100 spins with all-to-all anisotropic exchange: bounds from sums of squares

100 spins ½ in a fully symmetric state have ferromagnetic couplings along x and antiferromagnetic ones along y, in a field (100, 0, 150). On the 101 states of S = 50, with [S_x, S_y] = iS_z,
H = −S_x² + S_y² − 100 S_x − 150 S_z.
Bound the lowest eigenvalue E.

Bounds are rounded outwards (lower ones down, upper ones up). Gaps and percentages come from the printed numbers, unless stated otherwise.

A coherent state along the unit vector n has ⟨S_x²⟩ = 2475 n_x² + 25, so ⟨H⟩ = −2475 n_x² + 2475 n_y² − 5000 n_x − 7500 n_z. At n = (√0.5775, 0, 0.65), E ≤ −10103.98. At the unrounded minimum the curvatures of ⟨H⟩/S are 188.77 and 329.64, so harmonic fluctuations would lower its −10103.985 by (√329.64 − √188.77)²/4, to −10108.862 (uncertified). With m the projection on the unrounded best n, the states m = 49 and 48 lie 259 and 517 above m = 50, and |⟨50|H|48⟩| ≈ 50.1. Mixing m ≥ 48 gives E ≤ −10108.791, m ≥ 46 gives E ≤ −10108.929 and m ≥ 42 gives E ≤ −10108.933.

Berezin–Lieb. H is an integral over coherent-state projectors, which resolve the identity, of a function found by S_x → 51 n_x and S_x² → 51·51.5 n_x² − 25.5. So E is at least that function's minimum on the sphere. The function is −2626.5 n_x² + 2626.5 n_y² − 5100 n_x − 7650 n_z. Adding 5962.155 (n² − 1) and completing squares, E ≥ −5962.155 − 2550²/3335.655 − 3825²/5962.155 ≥ −10365.47.

Real squares. Adding 2.3 times the Casimir S_x² + S_y² + S_z² = 2550 gives H + 5865 = 1.3 S_x² + 3.3 S_y² + 2.3 S_z² − 100 S_x − 150 S_z. Completing each square, E ≥ −5865 − 50²/1.3 − 75²/2.3 ≥ −10233.73. Equality would need the sharp values S_x ≈ 38.5, S_y = 0 and S_z ≈ 32.6, against ΔS_y ΔS_z ≥ |⟨S_x⟩|/2 ≈ 19.25.

Complex squares are positive too, and bring in the commutators:
A = 1.288 S_x + 1.113 iS_y − 48.8465, A†A = 1.658944 S_x² + 1.238769 S_y² − 125.828584 S_x − 1.433544 S_z + 2385.98056225,
B = 2.288 S_z − 2.307 iS_y − 74.4435, B†B = 5.322249 S_y² + 5.234944 S_z² − 5.278416 S_x − 340.653456 S_z + 5541.83469225.
With 2.288 times the Casimir,
H + 5834.4 = 1.288 S_x² + 3.288 S_y² + 2.288 S_z² − 100 S_x − 150 S_z = A†A/1.288 + B†B/2.288 + r S_y² − 48.8465²/1.288 − 74.4435²/2.288,
where r = 3.288 − 1.113²/1.288 − 2.307²/2.288 ≈ 6.5×10⁻⁵ > 0. So E ≥ −5834.4 − 48.8465²/1.288 − 74.4435²/2.288 ≥ −10109.000.

Diagonalization gives E ≤ −10108.93320, which is about 4.95 below the best coherent state's −10103.985. Gaps are shares of that 4.95. The ground state's unrounded moments give ⟨A†A/1.288⟩ ≈ 0.045, ⟨B†B/2.288⟩ ≈ 0.020 and ⟨r S_y²⟩ ≈ 0.0012. The harmonic estimate is too high by 1.4%. The best sums of squares of polynomials of degree d in the spin give these bounds, beside the (uncertified) moments of their dual solutions. Each row has its own certificate, which isn't printed, so d = 1 can beat the rounded squares above.
d | operators | E ≥ | gap | ⟨S_x²⟩ | ⟨S_y²⟩ | ⟨S_z²⟩ | ⟨S_x⟩ | ⟨S_z⟩ | time
1 | 4 | −10108.99850 | 1.3% | 1453.13 | 18.82 | 1078.06 | 37.93 | 32.54 | 30 ms
2 | 9 | −10108.93321 | 0.00020% | 1453.16 | 18.89 | 1077.96 | 37.94 | 32.54 | 80 ms
exact | – | −10108.93321 | – | 1453.16 | 18.89 | 1077.96 | 37.94 | 32.54 | –

For other spins, with the linear terms multiplied by S/50, the energy, that scale and each method's gap are below. The row S = 50 uses the figures above, and the others unrounded ones.
S | E ≤ | scale | Berezin–Lieb | real squares | d = 1 | d = 2
25/2 | −630.05 | 1.24 | 5220% | 2481% | 5.4% | ≤0.01%
25 | −2524.87 | 2.48 | 5195% | 2508% | 2.7% | ≤0.01%
50 | −10108.93 | 4.95 | 5183% | 2521% | 1.3% | 0.00020%
100 | −40454.70 | 9.89 | 5178% | 2529% | 0.66% | ≤0.01%